The Neumann gap of an octomino

A B · C ·
D E F G H

With ∂ψ/∂n = 0 on the boundary of these 8 unit squares, the continuum −∇² has λ₁ = 0. Bound λ₂. Does the Payne–Weinberger bound for convex regions survive?

Bounds are rounded outwards (lower ones down, upper ones up). Widths and ratios come from the printed bounds.

Let m be the mean of ψ on a square. Over adjacent pairs, Σ(m − m′)² ≤ ∫|∇ψ|², and the variance within the squares is at most ∫|∇ψ|²/π². Adding the variances between and within them gives 1/λ₂ ≤ 1/a + 1/π², where a is the gap of the squares' graph Laplacian.

Dropping AD leaves a tree. Join every pair of squares by its path. By Cauchy–Schwarz, 8/a is at most the largest total length of the paths through one link.

link | smaller side | sizes | each side's summed distances to it | total length
EF | ABDE | 4, 4 | 4, 5 | 4×4 + 4×4 + 4×5 = 52
FG | CGH | 3, 5 | 2, 8 | 3×5 + 5×2 + 3×8 = 49
BE | AB | 2, 6 | 1, 10 | 2×6 + 6×1 + 2×10 = 38
AB | A | 1, 7 | 0, 16 | 7 + 16 = 23
CG | C | 1, 7 | 0, 14 | 7 + 14 = 21
GH | H | 1, 7 | 0, 14 | 7 + 14 = 21
DE | D | 1, 7 | 0, 12 | 7 + 12 = 19

So a ≥ 2/13 and λ₂ ≥ 0.151. The full Laplacian has the diagonal (2, 2, 1, 2, 3, 2, 3, 1). With 0.224 taken off it, the pivots are 1.78, 1.21, 0.776, 0.952, −0.302, 5.09, 1.29, 0.0014. Only E's is negative, so a > 0.224 and λ₂ ≥ 0.219. From above, try a bilinear ψ with these corner values:

−19 −17 −16  20  19   ·
−19 −16  −8  13  20  24
−18 −15  −4  10  21  24

Summed from A to H, ∫|∇ψ|² = (40 + 292 + 172 + 60 + 588 + 1888 + 508 + 76)/6 = 604, ∫ψ² = (11362 + 7444 + 11734 + 10434 + 4452 + 1204 + 9466 + 17860)/36 = 6163/3 and ∫ψ = −3/4. Without its mean, ψ gives λ₂ ≤ 0.295. On triangles of diameter h, Crouzeix–Raviart elements with Liu's correction, and conforming linear ones, give these lower and upper bounds:

h | edges | lower | upper | width/upper | time
1 | 56 | 0.240 | 0.298 | 19% | 5 ms
1/2 | 208 | 0.255 | 0.278 | 8.3% | 10 ms
1/4 | 800 | 0.2617 | 0.2706 | 3.3% | 20 ms
1/8 | 3136 | 0.2642 | 0.2678 | 1.3% | 80 ms (also bounding λ₃ to λ₆)

The farthest corners are 5 apart across and 2 in height. For a convex region, Payne and Weinberger would give λ₂ ≥ π²/29 = 0.340. Here that is false: it is 1.27 times the upper bound 0.2678, and the bilinear trial state already refutes it.